Sums of squares for a spin-½ chain with XXZ and YY terms

Each site n ∈ ℤ has a spin ½, with Pauli matrices Xₙ, Yₙ, Zₙ, and

H = Σₙ [XₙXₙ₊₁Zₙ₊₂ − 0.75 YₙYₙ₊₁].

Bound the ground-state energy per site, e, by writing H as a constant plus squares.

Bounds are rounded outwards (lower ones down, upper ones up), but values after ≈ are rounded to the nearest. Gaps come from the printed numbers.

Term by term, e ≥ −1.75. Anticommuting terms do better: (X₁X₂Z₃ − 0.75Y₃Y₄)² = 1.5625, so e ≥ −1.25.

A square A†A has a nonnegative mean, and a Pauli string's lies in [−1, 1]. Write ≃ for equality once summed over translates.
A = 12 − 8Y₃Y₄ + 6X₁X₂Z₃ + 2X₁Z₂X₃ + 3X₂X₃Z₄ has A†A = 257 + 24Y₂Y₃ − 192Y₃Y₄ + 144X₁X₂Z₃ + 48X₁Z₂X₃ + 72X₂X₃Z₄ − 48X₂Z₃X₄ ≃ 257 − 168Y₁Y₂ + 216X₁X₂Z₃.
The summand of H is then ≃ (1/224) A†A − 257/224 + (1/28) X₁X₂Z₃, so e ≥ −257/224 − 1/28 = −265/224 ≈ −1.1830.

A better choice:
B = 6 − 3Y₁Y₂ + 2X₁X₂Z₃ + 3X₂X₃Z₄ + 2X₃X₄Z₅ has B†B = 62 − 36Y₁Y₂ + 24X₁X₂Z₃ + 12Z₁Z₂Z₃ + 36X₂X₃Z₄ + 24X₃X₄Z₅ − 12Y₁Y₂X₃X₄Z₅ ≃ 62 − 36Y₁Y₂ + 84X₁X₂Z₃ + 12Z₁Z₂Z₃ − 12Y₁Y₂X₃X₄Z₅.
C = 1 + 2Y₁Y₂ + 2Y₂Y₃ − 4Y₁Y₃ + 2X₂X₃Z₄ + 2X₃X₄Z₅ has C†C = 33 − 12Y₁Y₂ − 12Y₂Y₃ + 4X₂X₃Z₄ − 8Z₂Z₃Z₄ + 4X₃X₄Z₅ + 8Y₁Y₂X₃X₄Z₅ ≃ 33 − 24Y₁Y₂ + 8X₁X₂Z₃ − 8Z₁Z₂Z₃ + 8Y₁Y₂X₃X₄Z₅.
The summand of H is then ≃ (1/96) B†B + (1/64) C†C − 223/192, so e ≥ −223/192 ≈ −1.1615.

Matrix-product states of bond dimension χ give e ≤ −0.910 (χ = 2), −0.973 (χ = 4), −1.004 (χ = 8), −1.008 (χ = 16) and −1.009 (χ = 32). From its unrounded means, the best has ⟨B†B⟩ = 7.8 and ⟨C†C⟩ = 4.5. With their weights these contribute 0.081 + 0.070 = 0.151, which up to rounding is its excess over −223/192. The best product state found has −0.750, which puts the correlation energy at about 0.259. Gaps to −1.009 below are fractions of that.

A semidefinite program finds the best squares built from all strings, of limited length, in a window of sites, with leftover terms of H bounded by their size:

most factors | most sites spanned | window | strings | e ≥ | gap | time
1 | 1 | 4 | 13 | −1.75 | 286% | 0.01 s
1 | 1 | 12 | 37 | −1.75 | 286% | 0.01 s
2 | 2 | 4 | 40 | −1.238 | 88% | 0.01 s
2 | 2 | 10 | 112 | −1.166 | 61% | 0.03 s
2 | 3 | 6 | 100 | −1.145 | 53% | 0.03 s
3 | 3 | 4 | 112 | −1.147 | 53% | 0.02 s
3 | 3 | 6 | 208 | −1.130 | 47% | 0.06 s
2 | 3 | 10 | 184 | −1.119 | 42% | 0.06 s
3 | 3 | 8 | 304 | −1.066 | 22% | 0.2 s
3 | 3 | 12 | 496 | −1.049 | 15% | 0.9 s
3 | 4 | 6 | 397 | −1.130 | 47% | 0.2 s
4 | 4 | 6 | 640 | −1.130 | 47% | 0.8 s
4 | 4 | 8 | 1024 | −1.055 | 18% | 10 s

So −1.049 ≤ e ≤ −1.009. The lower bound comes from the row (3, 3, 12), by a separate certificate that is not printed. The row (3, 3, 8) falls from −1.066 to −1.072 when the squares may not use XₙZₙ₊₁ anywhere, −1.071 without Xₙ, −1.070 without Zₙ, −1.069 without XₙXₙ₊₁, −1.069 without ZₙZₙ₊₁, −1.069 without YₙZₙ₊₁, −1.068 without YₙXₙ₊₁ and −1.068 without XₙYₙ₊₁. Other strings, which it uses no more than these, were not tested.

uncertified mean | best row's optimum | trial state
XₙXₙ₊₁Zₙ₊₂ | −0.463 | −0.420
YₙYₙ₊₁ | 0.780 | 0.786
ZₙZₙ₊₁Zₙ₊₂ | 0.447 | 0.416
YₙYₙ₊₁Xₙ₊₂Xₙ₊₃Zₙ₊₄ | −0.425 | −0.369